Young-diagram inequalities for the SU(4) dimerized J₁–J₂ chain

For each n ∈ ℤ, the sites aₙ and bₙ have four states (colours), P swaps two sites, and

H = Σₙ [2 P(aₙ, bₙ) − 4 P(bₙ, aₙ₊₁) + P(aₙ, aₙ₊₁) + P(bₙ, bₙ₊₁)].

Bound the ground-state energy per cell, e, in exact rationals.

Bounds are rounded outwards (lower ones down, upper ones up). The gap and percentages come from the printed bounds, and the one after “at most” is rounded up.

Averaged over n, let x = ⟨P(aₙ, bₙ)⟩, y = ⟨P(bₙ, aₙ₊₁)⟩ and z = ⟨P(aₙ, aₙ₊₁) + P(bₙ, bₙ₊₁)⟩/2, so that e = 2x − 4y + 2z. A block here is two groups of sites, with one coupling inside each and one between them. The sum P(A) of all swaps in a group equals Σ(column − row) over the boxes of its Young diagram, which has at most four rows and is written by row lengths. The swaps across are P(A; B) = P(A ∪ B) − P(A) − P(B), and α⊗β → γ gives the diagrams of A, B and A ∪ B. A block's lowest level, averaged over its images under the lattice's symmetries, is a linear inequality on the means, and a linear program combines these.

Single bonds give x ≥ −1, y ≤ 1 and z ≥ −1, so e ≥ −2 − 4 − 2 = −8.

Blocks of three sites:
- 2P(b₁, a₂; a₁) − P(b₁, a₂) is least for [11]⊗[1] → [111], at 2(−3 + 1) − (−1) = −3, tied with [2]⊗[1] → [21], so 2x − y + 2z ≥ −3 (the last optimum had −5).
Then e = (2x − y + 2z) − 3y ≥ −3 − 3 = −6. An optimal point is x = 0, y = 1, z = −1. Such blocks of four, five or six gain nothing in x, y and z alone.

All two-group blocks of up to six among seven consecutive sites (ordered a₁, b₁, a₂, …), with 9 unknowns, stay at −6.

From above, take products of antisymmetrized blocks. A swap is −1 inside one, and between blocks its mean is the chance of equal colours. Periods of 1, 2, 3 and 4 cells were searched.
- Single sites, repeated every two cells: give colour 1 to a₁, b₂ and colour 2 to b₁, a₂. Then x = 0, y = 1 and z = 0, so e ≤ −4.
- Pairs: nothing lower was found.
- Up to four sites: nothing lower was found.

Numerically, weighted clusters of 8 sites certify e ≥ −6.00001 (0.3 s), and a matrix-product state of bond dimension 32 certifies e ≤ −5.680 (9 s). The gap between the rational bounds −6 and −4 is 2.00, about 35% of |e| ≈ 5.680. By the numerical bounds, the rational lower bound's own error is at most 16% of that gap.

The matrix-product state has x = −0.475, y = 0.989 and z = −0.387 (uncertified).

With coupling J on the z bonds, e = 2x − 4y + 2Jz. The inequalities above give:

J | optimal x, y, z | e ≥
0 to 1 | −1, 1, 0 | −6
1 to 16 | 0, 1, −1 | −4 − 2J